Eight impenetrable particles of unequal masses

Point particles of masses 1, 2, 4, 3, 2, 2, 4 and 3 keep that order in a hard box of length 1. H = −Σ(1/mᵢ)∂ᵢ², and ψ vanishes at every contact, so this is a billiard in an 8-simplex. Bound its ground energy E, in units of π².

Bounds are rounded outwards (lower ones down, upper ones up). Percentages come from the printed bounds.

Equal masses m are free fermions with E = 204/m, and adding mass lowers E, so 51 ≤ E ≤ 204.

Let s₀, …, s₈ be the gaps. Their product φ is positive, and its local energy Hφ/φ, whose minimum is a lower bound (Barta), is 2/(s₀s₁) + 1/(s₁s₂) + 1/(2s₂s₃) + 2/(3s₃s₄) + 1/(s₄s₅) + 1/(s₅s₆) + 1/(2s₆s₇) + 2/(3s₇s₈). Apply AM–GM with the weights (8, 4, 3, 4, 5, 5, 3, 6)/38. The resulting monomial is least at s = (8, 12, 7, 7, 9, 10, 8, 9, 6)/76, so π²E ≥ 8×38³/(6⁶·7¹⁴·8²⁸·9¹⁸·10²⁰·12²²·18⁶)^(1/38), or E ≥ 55.86.

Dropping the kinetic energy of every (k + 1)-th particle turns it into a wall that may stand anywhere. A block between walls costs e/length², and by Hölder the blocks together cost at least (Σ∛e)³. Unequal blocks are triangles and tetrahedra, certified by finite elements. Their e and all cube roots are rounded down.

k | frozen particles | blocks' masses and e | cost
1 | 1, 3, 5, 7 | (2) 1/2; (3) 1/3; (2) 1/2; (3) 1/3 | (0.793 + 0.693 + 0.793 + 0.693)³ ≥ 26.25
1 | 2, 4, 6, 8 | (1) 1; (4) 1/4; (2) 1/2; (4) 1/4 | (1 + 0.629 + 0.793 + 0.629)³ ≥ 28.40
2 | 1, 4, 7 | (2, 4) 1.821; (2, 2) 5/2; (3) 1/3 | (1.221 + 1.357 + 0.693)³ ≥ 34.99
2 | 2, 5, 8 | (1) 1; (4, 3) 1.450; (2, 4) 1.821 | (1 + 1.131 + 1.221)³ ≥ 37.66
2 | 3, 6 | (1, 2) 3.643; (3, 2) 2.062; (4, 3) 1.450 | (1.538 + 1.272 + 1.131)³ ≥ 61.20
3 | 1, 5 | (2, 4, 3) 5.043; (2, 4, 3) 5.043 | (1.714 + 1.714)³ ≥ 40.28
3 | 2, 6 | (1) 1; (4, 3, 2) 4.953; (4, 3) 1.450 | (1 + 1.704 + 1.131)³ ≥ 56.40
3 | 3, 7 | (1, 2) 3.643; (3, 2, 2) 6.125; (3) 1/3 | (1.538 + 1.829 + 0.693)³ ≥ 66.92
3 | 4, 8 | (1, 2, 4) 7.518; (2, 2, 4) 5.629 | (1.958 + 1.778)³ ≥ 52.14

Each particle moves in k of its k + 1 rows, so E ≥ 26.25 + 28.40 ≥ 54.65, E ≥ (34.99 + 37.66 + 61.20)/2 ≥ 66.92 and E ≥ (40.28 + 56.40 + 66.92 + 52.14)/3 ≥ 71.91. From above, try Πsᵃ, with a power a for each gap.

gap | adjacent Σ1/m | a | Σ(1/m)/(2a − 1) | mean s
s₀ | 1 | 3/2 | 1/2 | 4/34.5 = 0.116
s₁ | 1 + 1/2 = 3/2 | 7/4 | 3/5 | 4.5/34.5 = 0.130
s₂ | 1/2 + 1/4 = 3/4 | 3/2 | 3/8 | 4/34.5 = 0.116
s₃ | 1/4 + 1/3 = 7/12 | 5/4 | 7/18 | 3.5/34.5 = 0.101
s₄ | 1/3 + 1/2 = 5/6 | 3/2 | 5/12 | 4/34.5 = 0.116
s₅ | 1/2 + 1/2 = 1 | 3/2 | 1/2 | 4/34.5 = 0.116
s₆ | 1/2 + 1/4 = 3/4 | 3/2 | 3/8 | 4/34.5 = 0.116
s₇ | 1/4 + 1/3 = 7/12 | 5/4 | 7/18 | 3.5/34.5 = 0.101
s₈ | 1/3 | 1 | 1/3 | 3/34.5 = 0.087

With Σ(2a + 1) = 34.5 and the fourth column's sum, Dirichlet's integral gives π²E ≤ 33.5×32.5×(349/90)/4. A polynomial factor improves on it:

degree | terms | E ≤ | excess over 71.91 | time
0 | 1 | 107.0 | 49% | 8 ms
1 | 9 | 106.4 | 48% | 8 ms
2 | 45 | 97.48 | 36% | 10 ms
3 | 165 | 95.72 | 33% | 40 ms

So 71.91 ≤ E ≤ 95.72, where the lower bound is that of k = 3. The last trial state has the mean gaps (0.119, 0.138, 0.111, 0.102, 0.115, 0.121, 0.110, 0.100, 0.084).